Six strictly correlated electrons in a dome-shaped dot with an exponential core

In the continuous plane, six electrons have a density ρ that is the sum of a part ∝ exp(−2r), holding 0.5, and a part ∝ (1 − r²/16) for r < 4, holding 5.5. Pairs at distance d repel with w = 1/d. V is the least mean repulsion of any plan, a joint distribution of the 6 positions with density ρ.

Bounds on V and on integrals are rounded outwards (lower ones down, upper ones up), and percentages come from the printed numbers unless stated otherwise. The tangent's constant term is rounded down.

For a closed-form bound, project each position stereographically to a unit vector X in three dimensions, with r = 1.8 on the equator. Then 1/d = cc′/|X − X′| for c² = 3.6/(3.24 + r²). By its tangent in |X − X′|² near 1.55², 1/|X − X′| is at least 0.6991 + 0.2685 X·X′. The pair sums are squares of Σc and ΣcX less self-terms, and a mean square is at least the squared mean. With ∫ρc ≥ 4.300, ∫ρc² ≤ 3.253 and |∫ρcX| ≥ 0.35, this gives V ≥ ½[0.6991(4.300² − 3.253) + 0.2685(0.35² − 3.253)] ≥ 4.90.

Upper bounds. The mean number N(r) within r is 1, 2, … at r = 1.02, 1.58, 2.07, 2.53, 3.03. Cut ρ into 2400 thin annuli of equal weight, deal them into 400 equally likely configurations, optimize each one's angles and rotate it at random. Placing electrons at N(r) = t, 1 + t, 2 + t, … for 0 < t < 1 gives V ≤ 5.1894, the zigzag t, 2 − t, 2 + t, 4 − t, 4 + t, … gives 5.1501, and annealing the deal gives 5.1333 (5 s).

Lower bounds. Suppose w ≥ g = u(r) + u(r′) + Σ_{l≤L} K_l(r, r′) cos lθ at all radii and mutual angles θ, where each kernel K_l is positive semidefinite. Summed over all pairs and self-pairs, its term is a sum of squared multipole moments, which average at least those of ρ (zero for l > 0). So V ≥ 5∫ρu + ½∬ρρK₀ − ½Σ∫ρK_l(r, r). A semidefinite program finds g in 18 radial splines, and interval arithmetic checks it everywhere, lowering it slightly where needed. Gaps to the best plan are relative to its repulsion:
L | unknowns | V ≥ | gap | time | g at r = r′ = 2.1
0 | 171 | 4.0487 | 21% | 4 s | 0.238
1 | 342 | 4.9083 | 4.4% | 7 s | 0.332 + 0.124 cos θ
2 | 513 | 5.1008 | 0.63% | 9 s | 0.381 + 0.189 cos θ + 0.046 cos 2θ
3 | 684 | 5.1267 | 0.13% | 13 s | 0.406 + 0.226 cos θ + 0.072 cos 2θ + 0.015 cos 3θ
4 | 855 | 5.1268 | 0.13% | 13 s | 0.406 + 0.225 cos θ + 0.072 cos 2θ + 0.015 cos 3θ
Terms of g under 0.0005 in size are left out.

So 5.1268 ≤ V ≤ 5.1333. What follows is uncertified. In the best plan, multipole fluctuations account for 11% of the unrounded gap (l = 0), 16% (l = 1), 10% (l = 2), 2% (l = 3) and 3% (l = 4). The rest is any other l, w − g on the plan's pairs, and discretization.

The bound's derivative approximates the Kantorovich potential v = δV/δρ; a trap −v would balance the repulsion. The last three columns are averages over the best plan, for an electron at r and for the count within r:
r | N(r) | ρ | v − v(3.6) | r² × outward force | distance to nearest neighbour | count's variance
0.39 | 0.20 | 0.36 | 1.32 | 0.02 | 2.1 | 0.16
0.75 | 0.60 | 0.28 | 1.23 | 0.19 | 1.9 | 0.24
1.1 | 1.12 | 0.24 | 1.10 | 0.52 | 1.9 | 0.11
1.4 | 1.65 | 0.21 | 0.962 | 0.93 | 2.0 | 0.37
1.7 | 2.23 | 0.19 | 0.814 | 1.42 | 2.1 | 0.87
1.9 | 2.65 | 0.18 | 0.714 | 1.85 | 2.2 | 0.56
2.2 | 3.29 | 0.16 | 0.566 | 2.38 | 2.2 | 0.21
2.4 | 3.72 | 0.14 | 0.471 | 2.70 | 2.2 | 0.70
2.7 | 4.36 | 0.12 | 0.336 | 3.13 | 2.4 | 0.66
3 | 4.94 | 0.097 | 0.212 | 3.48 | 2.5 | 0.72
3.3 | 5.43 | 0.070 | 0.101 | 3.81 | 2.7 | 0.30
3.6 | 5.80 | 0.042 | 0 | 4.08 | 2.8 | 0.16

How closely the rounded series for g follow w at r = r′ = 2.1 (rounded and not yet lowered, they can slightly exceed it):
θ | w | L = 1 | L = 2 | L = 4
15° | 1.824 | 0.452 | 0.603 | 0.696
30° | 0.920 | 0.439 | 0.568 | 0.637
45° | 0.622 | 0.420 | 0.515 | 0.554
60° | 0.476 | 0.394 | 0.453 | 0.468
75° | 0.391 | 0.364 | 0.390 | 0.391
90° | 0.337 | 0.332 | 0.335 | 0.334
105° | 0.300 | 0.300 | 0.292 | 0.296
120° | 0.275 | 0.270 | 0.264 | 0.273
150° | 0.246 | 0.225 | 0.240 | 0.247
180° | 0.238 | 0.208 | 0.238 | 0.238

Each program's dual is a relaxed pair distribution. In any plan 6 + 2⟨Σ_{i<j} cos lθ⟩ is a mean square, but these distributions need to keep it nonnegative only for l ≤ L:
l | L = 1 | L = 2 | L = 4 | plan
1 | 0.3 | 0.3 | 0.3 | 0.3
2 | −17 | 1.0 | 1.3 | 1.1
3 | 19 | −11 | 0.3 | 0.3
4 | 19 | 23 | 5 | 4
5 | −7 | 2.4 | 10 | 9
6 | 2.0 | 12 | 9 | 11

Some of the plan's configurations, as radii and angles from the outermost, with their repulsion before rounding:
2.6 at 0°, 2.4 at 74°, 2.1 at 288°, 2.0 at 145°, 2.0 at 216°, 0.27 at 18°: repulsion 5.37
2.9 at 0°, 2.8 at 78°, 2.0 at 219°, 1.8 at 291°, 1.8 at 148°, 0.50 at 37°: repulsion 5.27
3.6 at 0°, 2.9 at 140°, 2.4 at 237°, 1.6 at 62°, 1.3 at 314°, 0.67 at 173°: repulsion 5.02
3.4 at 0°, 2.9 at 131°, 2.7 at 235°, 1.4 at 59°, 1.3 at 307°, 0.82 at 178°: repulsion 5.04
3.3 at 0°, 3.1 at 132°, 2.7 at 242°, 1.4 at 64°, 1.1 at 311°, 0.96 at 179°: repulsion 5.03